The anatomy of a DQG certificate for HSiAs with Si–As at 3 Å, (10e, 9o)

The model geometry is linear, with these bond lengths in Å: Si–As 2.05; Si–H 1.49. From there Si–As is set to 3 Å, the pieces moving rigidly. H is the Coulomb Hamiltonian of 10 electrons in the 9 natural orbitals of a ¹A₁ CASSCF/cc-pVDZ solution, with 19 inner orbitals (10 a₁, 1 a₂, 4 b₁, 4 b₂) kept full. This finite model is defined by its integrals in double precision, and its lower bounds say nothing about the continuum.

Orbitals (C2v labels; main atomic weights):
1 (a₁): As 4sσ
2 (a₁): σ(Si–H); H 1s 45%, Si 3s 38%
3 (a₁): σ(Si–As); As 4p 34%, Si 3s 31%, Si 3p 29%
4 (b₁), 5 (b₂): π(Si–As); As 4p 62%, Si 3p 38%
6 (b₁), 7 (b₂): π*(Si–As); Si 3p 62%, As 4p 38%
8 (a₁): σ*(Si–As); As 4p 62%, Si 3s 23%
9 (a₁): σ*(Si–H); Si 3p 48%, H 1s 39%

The determinant Φ with occupations |222220000⟩ lies at −2523.4175 hartree. E is H's lowest singlet eigenvalue, in millihartree (mEh) from there, and −E will be called the correlation energy. Which spin and symmetry blocks of the D, Q and G conditions carry the lower bound, and which squares hold its slack?

Energy bounds are rounded outwards (lower ones down, upper ones up). The gaps and percentages that follow come from the printed numbers, except the channels' shares in Φ and Ψ, which are rounded to add up to 100%.

⟨H⟩ is linear in the one- and two-electron density matrices (the moments), so its minimum under conditions that every state obeys is a lower bound, here certified in interval arithmetic. The minimizing moments are called the optimum. With annihilators a, occupations n = a†a and their total N, ⟨B†B⟩ ≥ 0 for any linear combination B of monomials aa (D), a†a† (Q) or a†a (G). For aaa (T1) or a†aa (T2), the three-electron terms cancel in ⟨B†B + BB†⟩ ≥ 0. T2′ is ⟨B†B + CC†⟩ ≥ 0, where C is of type a†aa and B adds single annihilators to it. The moments are spin-invariant, and obey the sum rules ⟨X(N − 10)⟩ = ⟨XS_z⟩ = 0 for X = 1 or a†a. So the 10 electrons form 15 singlet and 30 triplet pairs, and the 8 holes 10 and 18. The singlet operators are P(p,q) = (a_p↑a_q↓ + a_q↑a_p↓)/√2, P(p,p) = a_p↑a_p↓ and C(p,q) = (a†_p↑a_q↑ + a†_p↓a_q↓)/√2, and the triplets are represented by R(p,q) = a_p↑a_q↑ and M(p,q) = a†_p↑a_q↓. Each condition thus splits into a singlet and a triplet channel, which are matrices with a row for each operator.

Full CI (1,436 ¹A₁ functions) gives a state Ψ with the leading weights |222220000⟩ 0.521, |222022000⟩ 0.089, |222200200⟩ 0.089, |222111100⟩ 0.089, |221121010⟩ 0.039, |221210110⟩ 0.039 and occupations 1.994, 1.972, 1.780, 1.545, 1.545, 0.455, 0.455, 0.231, 0.023. With such a weight, Φ may lie well above the Hartree–Fock determinant, which would make relative gaps look smaller. Ψ proves E ≤ −204.02 and is numerically exact, so a lower bound's gap to that is its own slack. DQG gives E ≥ −231.0 in 0.2 s, a gap of 26.98 mEh, or 13% of the correlation energy.

The multipliers found write H − L = Σ w B†B, with L the bound and w ≥ 0 in mEh, up to the sum rules and the spin average. So in Φ the squares add up to −L = 231 mEh. These are the largest, with the leading terms of each normalized B (all such details are uncertified).
block | terms of B that annihilate Φ | its other terms | w | ⟨B†B⟩ in Φ | product
G singlet A₁ | 0.41 C(9,9) − 0.36 C(3,8) − 0.30 C(8,9) + … | 0.43 C(2,2) − 0.27 C(1,1) + 0.20 C(6,4) + 0.20 C(7,5) − 0.14 C(8,3) + … | 991 | 0.10 | 99.1
G singlet A₁ | 0.53 C(3,9) − 0.31 C(2,9) + 0.30 C(2,8) + … | −0.19 C(3,3) + 0.18 C(2,2) − 0.15 C(6,4) − 0.15 C(7,5) + 0.11 C(8,3) + … | 436 | 0.072 | 31.4
Q singlet A₁ | 0.89 P†(1,1) − 0.22 P†(1,3) − 0.14 P†(4,6) + … | 0.11 P†(8,8) + 0.09 P†(6,6) + 0.09 P†(7,7) + 0.03 P†(8,9) + … | 453 | 0.027 | 12.2
Q singlet A₁ | 0.56 P†(2,2) + 0.43 P†(2,9) + 0.37 P†(2,3) + … | 0.13 P†(6,6) + 0.13 P†(7,7) + 0.07 P†(8,8) + 0.05 P†(9,9) + … | 243 | 0.040 | 9.72
That is 66% of the sum.

In Ψ they add up to the gap, and the bound would be exact if every B annihilated Ψ. These are the largest there.
block | terms of B that annihilate Φ | its other terms | w | ⟨B†B⟩ in Ψ | product
G singlet A₁ | 0.41 C(9,9) − 0.36 C(3,8) − 0.30 C(8,9) + … | 0.43 C(2,2) − 0.27 C(1,1) + 0.20 C(6,4) + 0.20 C(7,5) − 0.14 C(8,3) + … | 991 | 0.0025 | 2.48
G singlet A₁ | 0.53 C(3,9) − 0.31 C(2,9) + 0.30 C(2,8) + … | −0.19 C(3,3) + 0.18 C(2,2) − 0.15 C(6,4) − 0.15 C(7,5) + 0.11 C(8,3) + … | 436 | 0.0039 | 1.70
G triplet A₁ | 0.86 M(2,9) − 0.31 M(2,8) + 0.22 M(2,2) + … | −0.09 M(9,2) − 0.05 M(8,3) + 0.05 M(8,2) + 0.04 M(9,3) − 0.03 M(6,4) + … | 570 | 0.0026 | 1.48
Q singlet A₁ | 0.56 P†(2,2) + 0.43 P†(2,9) + 0.37 P†(2,3) + … | 0.13 P†(6,6) + 0.13 P†(7,7) + 0.07 P†(8,8) + 0.05 P†(9,9) + … | 243 | 0.0054 | 1.31
That is 26% of the sum.

Each channel's share of those two sums, over all its squares before rounding, and the bound without it:
channel | rows | in Φ | in Ψ | E ≥ without it | factor on the gap
D singlet | 45 | 13% | 8% | −236.7 | ×1.21
D triplet | 36 | < 1% | 1% | −231.0 | ×1.00
Q singlet | 45 | 18% | 18% | −270.7 | ×2.47
Q triplet | 36 | < 1% | 3% | −231.6 | ×1.02
G singlet | 81 | 63% | 48% | −1299 | ×40.6
G triplet | 81 | 6% | 22% | −242.7 | ×1.43

Without the G singlet, the optimum violates G, for example on orbitals 4, 5 [π(Si–As)] and 6, 7 [π*(Si–As)]. Take B₁ = a†₇↓a₅↓ and B₂ = a†₄↑a₆↑.
rounded mean of | Ψ | optimum
B₁†B₁ = n₅↓(1−n₇↓) = n₅↓ − n₅↓n₇↓ | 0.725 | 0.301
B₂†B₂ = (1−n₄↑)n₆↑ = n₆↑ − n₄↑n₆↑ | 0.180 | 0.235
B₁†B₂ = a†₅↓a₇↓a†₄↑a₆↑ = a†₄↑a†₅↓a₇↓a₆↑ | −0.127 | −0.388
In the last column the cross term's size exceeds the Cauchy–Schwarz limit √(0.301×0.235) = 0.266. For B = B₁ + B₂, ⟨B†B⟩ = 0.301 + 0.235 − 2×0.388 = −0.240, against 0.651 in Ψ.

Without the Q singlet, the optimum violates Q, for example on orbitals 4, 5 [π(Si–As)] and 6 [π*(Si–As)]. Take B₁ = a†₆↑a†₆↓, B₂ = a†₄↑a†₄↓ and B₃ = a†₅↑a†₅↓.
rounded mean of | Ψ | optimum
B₁†B₁ = (1−n₆↑)(1−n₆↓) = 1 − n₆↑ − n₆↓ + n₆↑n₆↓ | 0.691 | 0.673
B₂†B₂ = (1−n₄↑)(1−n₄↓) = 1 − n₄↑ − n₄↓ + n₄↑n₄↓ | 0.145 | 0.101
B₃†B₃ = (1−n₅↑)(1−n₅↓) = 1 − n₅↑ − n₅↓ + n₅↑n₅↓ | 0.145 | 0.101
B₁†B₂ = a₆↓a₆↑a†₄↑a†₄↓ = a†₄↑a†₄↓a₆↓a₆↑ | −0.303 | −0.282
B₁†B₃ = a₆↓a₆↑a†₅↑a†₅↓ = a†₅↑a†₅↓a₆↓a₆↑ | −0.010 | 0.014
B₂†B₃ = a₄↓a₄↑a†₅↑a†₅↓ = a†₅↑a†₅↓a₄↓a₄↑ | 0.008 | −0.119
For B = B₁ + 2B₂ + B₃, the last column gives ⟨B†B⟩ = 0.673 + 4×0.101 + 0.101 − 4×0.282 + 2×0.014 − 4×0.119 = −0.398, against 0.216 in Ψ.

Without the G triplet, the optimum violates G, for example on orbitals 4, 5 [π(Si–As)]. Take B₁ = a†₄↑a₄↓ and B₂ = a†₅↑a₅↓.
rounded mean of | Ψ | optimum
B₁†B₁ = (1−n₄↑)n₄↓ = n₄↓ − n₄↑n₄↓ | 0.082 | 0.031
B₂†B₂ = (1−n₅↑)n₅↓ = n₅↓ − n₅↑n₅↓ | 0.082 | 0.031
B₁†B₂ = a†₄↓a₄↑a†₅↑a₅↓ = a†₄↓a†₅↑a₅↓a₄↑ | −0.044 | −0.060
In the last column the cross term's size exceeds the Cauchy–Schwarz limit √(0.031×0.031) = 0.031. For B = B₁ + B₂, ⟨B†B⟩ = 0.031 + 0.031 − 2×0.060 = −0.058, against 0.076 in Ψ.

Without the D singlet, the optimum violates D, for example on orbitals 4 [π(Si–As)] and 6 [π*(Si–As)]. Take B₁ = a₄↓a₄↑ and B₂ = a₆↓a₆↑.
rounded mean of | Ψ | optimum
B₁†B₁ = n₄↑n₄↓ | 0.691 | 0.644
B₂†B₂ = n₆↑n₆↓ | 0.146 | 0.108
B₁†B₂ = a†₄↑a†₄↓a₆↓a₆↑ | −0.303 | −0.285
In the last column the cross term's size exceeds the Cauchy–Schwarz limit √(0.644×0.108) = 0.264. For B = B₁ + 2B₂, ⟨B†B⟩ = 0.644 + 4×0.108 − 4×0.285 = −0.064, against 0.063 in Ψ.

Dropping a single symmetry block of G gives these lower bounds, and factors on the gap.
symmetry | rows | singlet | triplet
A₁ | 33 | −1297 (×40.5) | −242.5 (×1.43)
A₂ | 8 | −233.1 (×1.08) | −231.1 (×1.00)
B₁ | 20 | −236.5 (×1.20) | −231.1 (×1.00)
B₂ | 20 | −236.5 (×1.20) | −231.1 (×1.00)

Adding three-index channels to DQG, one at a time:
added | rows | E ≥ | gap closed | seconds
T1 doublet | 240 | −218.80 | 45% | 0.4
T1 quartet | 84 | −229.4 | 5.9% | 0.2
T2′ doublet | 738 | −208.26 | 84% | 2.7
T2′ quartet | 324 | −222.31 | 32% | 0.5
all four | 1386 | −208.26 | 84% | 3.4